Bounds on the spread of a 3b₂ hole in difluorocarbene

Difluorocarbene, CF₂, lies in the yz plane, with z pointing from C along the bisector of its two equal bonds. It has C–F = 1.30 Å and ∠FCF = 105°. Ĥ is the Coulomb Hamiltonian of 14 electrons (10 more are frozen) in 10 orbitals: 4a₁² 3b₂² 5a₁² 1b₁² 1a₂² 4b₂² 6a₁² of Hartree–Fock (RHF) in cc-pVDZ, and the 3 virtual combinations closest to the STO-3G space. Its rounded integrals define a finite-basis problem, not the continuum one. Energies are in eV, with totals counted from E(RHF) = −236.673 Eh. The Fock levels are 4a₁ −26.16 (76% on F), 3b₂ −22.38 (82% on F), 5a₁ −21.64 (85% on F), 1b₁ −21.06 (84% on F), 1a₂ −18.87 (100% on F), 4b₂ −18.47 (100% on F), 6a₁ −12.83 (77% on C), 2b₁ 4.15 (84% on C), 5b₂ 14.17 (71% on C) and 7a₁ 15.61 (64% on C). Percentages are uncertified weights of orbitals on sets of like atoms and, below, of vectors in excitations i → a of the RHF determinant (only the largest are listed).

ψ is the lowest of 1294 ¹A₁ states (in C₂v). An electron is suddenly removed from 3b₂. Bound the probability F(t) that the ion is left less than t above ψ, from k Lanczos steps on the normalized hole state. Their diagonal and off-diagonal elements a_k and b_k are fixed by its first 2k energy moments (ψ comes from an untimed, verified diagonalization). Bounds are rounded outwards. Widths are taken from the printed bounds; other table entries, intermediate steps and diagnostics use unrounded values.

The 3b₂ spin orbital has occupation 0.9924, and its hole spreads over 3488 ²B₂ states with mean a₁ = 22.890, against Koopmans' 22.38. The variance, b₁² = 7.068², is 18% 4a₁ 1a₂ → 2b₁, 14% 4a₁ 6a₁ → 5b₂ and 13% 4a₁ 4b₂ → 7a₁. By Cantelli, F(15) ≤ 7.068²/(7.068² + 7.890²) ≈ 0.446 and F(39) ≥ 16.110²/(7.068² + 16.110²) ≈ 0.838.

With a₂ = 49.340 and b₂ = 14.477, the orthonormal polynomials at t = 27 are p₁ = 4.110/7.068 = 0.5815 and p₂ = (−22.340×0.5815 − 7.068)/14.477 = −1.3856. So a line at 27 can hold at most 1/(1 + 0.5815² + 1.3856²) < 0.308. It does so when the Lanczos matrix is extended to 3×3 with the diagonal element 27 − 14.477×0.5815/(−1.3856) ≈ 33.1, which gives the rounded weights 0.6646 at 19.4, 0.3069 at 27 and 0.0285 at 58.9. By the Chebyshev–Markov–Stieltjes inequalities, its weight below t, without and with that line, encloses the true one: F(27) is in [0.664, 0.972]. No gap is needed.

The chain goes on with (a, b) = (70.0, 27.5), (83.0, 40.8), …, and 32 steps take 290 ms. The table bounds F(t), and its last row the most that any cell of a fine partition of the energy axis can hold:
t | k = 1 | k = 2 | k = 4 | k = 8 | k = 16 | k = 32
15 | [0, 0.446] | [0, 0.146] | [0, 0.024] | [0, 0.005] | [0, 0.002] | [0, 0.001]
19 | [0, 0.768] | [0, 0.574] | [0, 0.272] | [0, 0.143] | [0, 0.117] | [0.004, 0.012]
21 | [0, 0.934] | [0, 0.933] | [0.009, 0.921] | [0.084, 0.901] | [0.114, 0.894] | [0.244, 0.793]
23 | [0, 1] | [0.175, 0.966] | [0.585, 0.931] | [0.691, 0.918] | [0.789, 0.906] | [0.869, 0.894]
25 | [0.081, 1] | [0.485, 0.970] | [0.772, 0.935] | [0.807, 0.925] | [0.858, 0.912] | [0.884, 0.903]
27 | [0.252, 1] | [0.664, 0.972] | [0.831, 0.940] | [0.848, 0.932] | [0.878, 0.918] | [0.894, 0.907]
31 | [0.568, 1] | [0.812, 0.978] | [0.872, 0.952] | [0.884, 0.943] | [0.897, 0.930] | [0.903, 0.922]
39 | [0.838, 1] | [0.895, 0.990] | [0.901, 0.985] | [0.913, 0.974] | [0.922, 0.967] | [0.930, 0.958]
any one line | ≤ 1 | ≤ 0.96 | ≤ 0.92 | ≤ 0.89 | ≤ 0.85 | ≤ 0.62

Diagonalization (uncertified) finds the main lines 0.26 at 19.81 (64% 1a₂ 6a₁ → 2b₁), 0.61 at 21.10 (58% 3b₂ hole), 0.021 at 22.92 (79% 1a₂ 6a₁ → 2b₁) and 0.010 at 25.82 (63% 6a₁² → 5b₂). The widest interval left, at t = 21, is 0.10 eV from the line at 21.10. By k = 32, at least 38% of the 3b₂ hole is provably outside its strongest line.

For each hole, the same bounds on F at a window's two ends bound the weight in it:
hole | occupation | a₁ | b₁ | k | heaviest Ritz line | window | weight in it
4a₁ | 0.994 | 26.50 | 6.25 | 32 | 0.630 at 24.32 | 22 to 26 | [0.720, 0.817]
3b₂ | 0.992 | 22.89 | 7.07 | 32 | 0.611 at 21.13 | 19 to 23 | [0.858, 0.890]
5a₁ | 0.998 | 21.83 | 7.45 | 32 | 0.833 at 19.01 | 17 to 21 | [0.831, 0.834]
1b₁ | 0.992 | 21.41 | 6.95 | 32 | 0.858 at 19.18 | 17 to 21 | [0.857, 0.859]
1a₂ | 0.994 | 19.19 | 7.55 | 32 | 0.911 at 17.02 | 15 to 19 | [0.910, 0.913]
4b₂ | 0.997 | 18.88 | 7.94 | 32 | 0.899 at 16.51 | 15 to 19 | [0.898, 0.900]
6a₁ | 0.978 | 12.98 | 6.05 | 32 | 0.955 at 11.78 | 10 to 14 | [0.954, 0.956]